An organic radical with 9 nuclei, in a field

An electron spin 1/2 has H = 40 Sᶻ + Σ A S·I (model values, MHz) with 2 × ¹H (I = 1/2, A = 6), 6 × ¹H (I = 1/2, A = −4) and 1 × ¹³C (I = 1/2, A = −50). Bound the lowest energy E at M = Sᶻ + Σ Iᶻ = −3, 0 and 3.

Bounds are rounded outwards (lower ones down, upper ones up), and the pieces' minima and the coefficients in Hψ/ψ are rounded down. Gains and percentages come from the printed bounds.

A star of bonds has no sign problem, so by Perron–Frobenius each group's total spin K is maximal in the lowest state, K = (1, 3, 1/2). Give each a piece A S·K + βSᶻ − μm, with m = Sᶻ + Kᶻ. These sum to H − μM if Σβ = 40 + 2μ, and then E ≥ μM + the sum of their minima. Their lower Breit–Rabi levels are −A/4 − μm − ½√(A²(K+½)² + 2Aβm + β²), or AK/2 ± β/2 − μm in the stretched states m = ±(K+½). With μ = 0, β = (40, 0, 0) gives E ≥ −23.415 − 6.000 − 12.500 = −41.915 at every M.

Barta's bound is E ≥ min Hψ/ψ for any ψ > 0, with the off-diagonal elements made negative. View a group as 2K qubits with n up, and take ψ = Π zⁿ. To the diagonal energy, flip-flops add −Σ|A|z(2K − n)/2 with the electron up, and −Σ|A|n/(2z) with it down.

M = −3. The basis state Sᶻ = −1/2, Kᶻ = (1, −3, −1/2) gives E ≤ −(40 + 6×1 + 4×3 + 50×1/2)/2 = −41.5. With μ = −2.957 the minima are:
  A = 6, β = 49.8, at m = 1/2: −1.5 + 1.4785 − ½√(9² + 298.8 + 49.8²) ≥ −26.761
  A = −4, β = −10.114, at m = −7/2 (stretched): −6 + 5.057 − 10.3495 ≥ −11.293
  A = −50, β = −5.6, at m = −1 (stretched): −12.5 + 2.8 − 2.957 ≥ −12.657
So E ≥ −26.761 − 11.293 − 12.657 + 8.871 = −41.84. With z = (8.046, 0.3722, 0.9498), Hψ/ψ is at least:
  electron up, Σn = 1: −40.988 + 27.138n₁ − 1.256n₂ − 1.255n₃, least at (0, 1, 0): −42.244
  electron down, Σn = 2: −35.5 − 3.373n₁ − 3.374n₂ − 1.322n₃, least at (0, 2, 0): −42.248
So E ≥ −42.248 by Barta. Diagonalizing 8 states certifies [−41.83860, −41.83859], with ⟨Kᶻ⟩ ≈ (0.98, −2.99, −0.49).

M = 0. The basis state Sᶻ = −1/2, Kᶻ = (1, 0, −1/2) gives E ≤ −(40 + 6×1 + 50×1/2)/2 = −35.5. With μ = 1.6 the minima are:
  A = 6, β = 14, at m = 1/2: −1.5 − 0.8 − ½√(9² + 84 + 14²) ≥ −11.800
  A = −4, β = 25.9, at m = −1/2: 1 + 0.8 − ½√(14² + 103.6 + 25.9²) ≥ −13.776
  A = −50, β = 3.3, at m = 0: 12.5 − ½√(50² + 3.3²) ≥ −12.555
So E ≥ −11.800 − 13.776 − 12.555 = −38.131. With z = (3.6, 3.6, 1.1), Hψ/ψ is at least:
  electron up, Σn = 4: −56.8 + 13.8n₁ + 5.2n₂ + 2.5n₃, least at (0, 3, 1): −38.7
  electron down, Σn = 5: −35.5 − 3.834n₁ + 1.444n₂ + 2.272n₃, least at (2, 3, 0): −38.836
So E ≥ −38.836 by Barta. Diagonalizing 12 states certifies [−36.9865, −36.9864], with ⟨Kᶻ⟩ ≈ (0.96, −0.03, −0.47).

M = 3. The basis state Sᶻ = −1/2, Kᶻ = (1, 3, −1/2) gives E ≤ −(40 + 6×1 − 4×3 + 50×1/2)/2 = −29.5. With μ = 2.44 the minima are:
  A = 6, β = 11.8, at m = 1/2: −1.5 − 1.22 − ½√(9² + 70.8 + 11.8²) ≥ −11.250
  A = −4, β = 27.9, at m = 3/2: 1 − 3.66 − ½√(14² − 334.8 + 27.9²) ≥ −15.306
  A = −50, β = 5.18, at m = −1 (stretched): −12.5 − 2.59 + 2.44 ≥ −12.650
So E ≥ −11.250 − 15.306 − 12.650 + 7.32 = −31.886. With z = (5.06, 10.1, 1.08), Hψ/ψ is at least:
  electron up, Σn = 7: −143.06 + 18.18n₁ + 18.2n₂ + 2n₃, least at (2, 4, 1): −31.9
  electron down, Σn = 8: −35.5 − 3.593n₁ + 1.801n₂ + 1.851n₃, least at (2, 6, 0): −31.88
So E ≥ −31.9 by Barta. Diagonalizing 8 states certifies [−30.73026, −30.73025], with ⟨Kᶻ⟩ ≈ (0.97, 2.95, −0.46).

Each bound's distance from the upper end of E's enclosure, relative to that end's gain below the basis state. The last two bounds optimize a log ψ that is quadratic in the n's:
M | gain | pieces | Barta | quadratic, lower | quadratic, upper
−3 | 0.33859 | 0.42% | 121% | −41.83860 (<0.01%) | −41.83859 (<0.01%)
0 | 1.4864 | 77% | 124% | −37.15 (11%) | −36.9791 (0.49%)
3 | 1.23025 | 94% | 95.1% | −30.73026 (<0.01%) | −30.73025 (<0.01%)